¹⁰⁹I in the d5/2–g7/2 shell model with a contact force, spin 11/2

¹⁰⁹I is modelled as three protons and six neutrons outside an inert ¹⁰⁰Sn core, in the finite basis of the orbits 1d5/2 and 0g7/2 at ε = 0 and 0.2 MeV. They interact only through the contact force −C b³ δ(r₁ − r₂), for oscillator orbitals of length b, with C = 60 MeV for pairs of isospin 0 and 80 MeV for isospin 1. Bound E, the lowest of the 9,442 levels with spin I = 11/2.

Bounds are rounded outwards (lower ones down, upper ones up). Gaps come from the printed numbers, and each set of other percentages is rounded to sum to 100%, counting any unlisted rest.

Diagonal elements of the interaction V, in MeV:
d5/2–d5/2, J = 0…5: −2.80, −1.14, −0.64, −0.64, −0.27, −1.00
d5/2–g7/2, J = 1…6: −1.62, −0.59, −0.39, −0.40, −0.17, −0.51 (T = 0) and 0, −0.10, 0, −0.22, 0, −0.59 (T = 1)
g7/2–g7/2, J = 0…7: −3.06, −1.20, −0.73, −0.57, −0.36, −0.54, −0.18, −0.94
Between J = 0 pairs in d5/2, g7/2, V ≈ [−2.80, −1.45; −1.45, −3.06].

Average over all determinants of protons (d5/2)³, neutrons (d5/2)⁶. Pair counts times means of the unrounded V, isospin 0 then 1, are 10.5·(−0.8991) + 25.5·(−0.5595) for d5/2–d5/2. With Σε = 0, this centroid, taken without regard to spin, is −23.71.

H is the sum over 36 pairs of V + (ε₁ + ε₂)/8, whose lowest eigenvalues, with their (J, T), are at least −4.360 (0, 1), −2.059 (1, 0), −1.450 (0, 1) and −1.319 (1, 0). So E ≥ 36·(−4.360) ≥ −156.96. By Sasaki's bound one pair state holds at most (9 − 1)/2 = 4 pairs, so filling the multiplets gives E ≥ 12·(−4.360) + 12·(−2.059) + 12·(−1.450) ≥ −94.43.

Minimizing ⟨H⟩ over two-body density matrices that obey necessary conditions gives a lower bound. Coupled to good angular momentum, the matrix has 43 entries, with ⟨I²⟩ = 143/4 (which fixes the spin only on average) and ⟨T²⟩ ≥ 15/4. D, Q and G require ⟨O†O⟩ ≥ 0 for O = aa, a†a† and a†a, and T1 and T2 require ⟨O†O + OO†⟩ ≥ 0 for a†a†a† and a†a†a, in blocks labelled by the rank and isospin of O. Where a row's optimum clearly violates a block not yet imposed, one is named. The last row gives up isospin averaging, to fix exactly Z = 3 valence protons.
conditions | blocks, largest size | E ≥ | gap | violated eigenvalue | time
D | 14, 3 | −96.21 | 1627% | G(1, 0): −1.8 | 20 ms
DQ | 28, 3 | −96.21 | 1627% | G(1, 0): −1.8 | 40 ms
DG | 30, 4 | −33.79 | 205% | T2(7/2, 1/2): −0.19 | 50 ms
DQG | 44, 4 | −33.79 | 205% | T2(7/2, 1/2): −0.19 | 60 ms
+T1 | 63, 17 | −33.79 | 205% | T2(7/2, 1/2): −0.19 | 0.2 s
+T2 | 84, 49 | −29.62 | 110% | – | 0.5 s
+sharp Z | 88, 97 | −29.07 | 97% | – | 6 s
From above, diagonalization (48,735 states, 6 s) gives −24.79. So −29.07 ≤ E ≤ −24.79 MeV, with the lower bound from the +sharp Z row, whose own certificate isn't printed. Gaps to that upper bound are shares of 4.39 MeV, the depth of V's lowest eigenvalue.

In the trial state, the DQG certificate's squares make up its gap of 9.00 MeV (G 77%, D 23%). Of its 16 G blocks, these matter most. Listed, from unrounded values, are the lowest eigenvalue at the DQ optimum, the MeV lost if the block is dropped, its squares' value in the trial state, and the main transitions in its leading square.
block | eigenvalue | loss | value | transitions
(1, 0) | −1.83 | 8.3 | 0.44 | 62% d5/2→d5/2, 31% g7/2→g7/2, 5% g7/2→d5/2
(3, 0) | −1.79 | 6.7 | 2.04 | 95% g7/2→g7/2
(5, 0) | −1.79 | 3.8 | 1.08 | 64% g7/2→g7/2, 22% g7/2→d5/2, 12% d5/2→g7/2
(1, 1) | −1.00 | 2.2 | 2.20 | 50% g7/2→g7/2, 36% d5/2→d5/2, 9% g7/2→d5/2
(6, 0) | −1.03 | 0.65 | 0.71 | 59% g7/2→d5/2, 41% d5/2→g7/2
(4, 0) | −1.05 | 0.11 | 0.18 | 63% g7/2→d5/2, 37% d5/2→g7/2
(7, 0) | −0.54 | 0.11 | 0.23 | 100% g7/2→g7/2
(0, 1) | −0.71 | 0.031 | 0.04 | 81% d5/2→d5/2, 19% g7/2→g7/2

The orbits' occupations (uncertified), and the number of pairs in the fullest J = 0 isotriplet:
optimum | d5/2 | g7/2 | pairs
DQ | 3.90 | 5.10 | 19.57
DQG | 4.73 | 4.27 | 3.70
+T1 | 4.73 | 4.27 | 3.70
+T2 | 6.03 | 2.97 | 3.17
diagonalization | 5.24 | 3.76 | 2.17

With ⟨H⟩ ≤ −24.79 added, the last rung proves that the lowest state has, on average, 0.33 to 8.73 nucleons in d5/2 and 0.27 to 8.67 in g7/2. So d5/2 holds at least 0.27 fewer than the 9 of simple filling.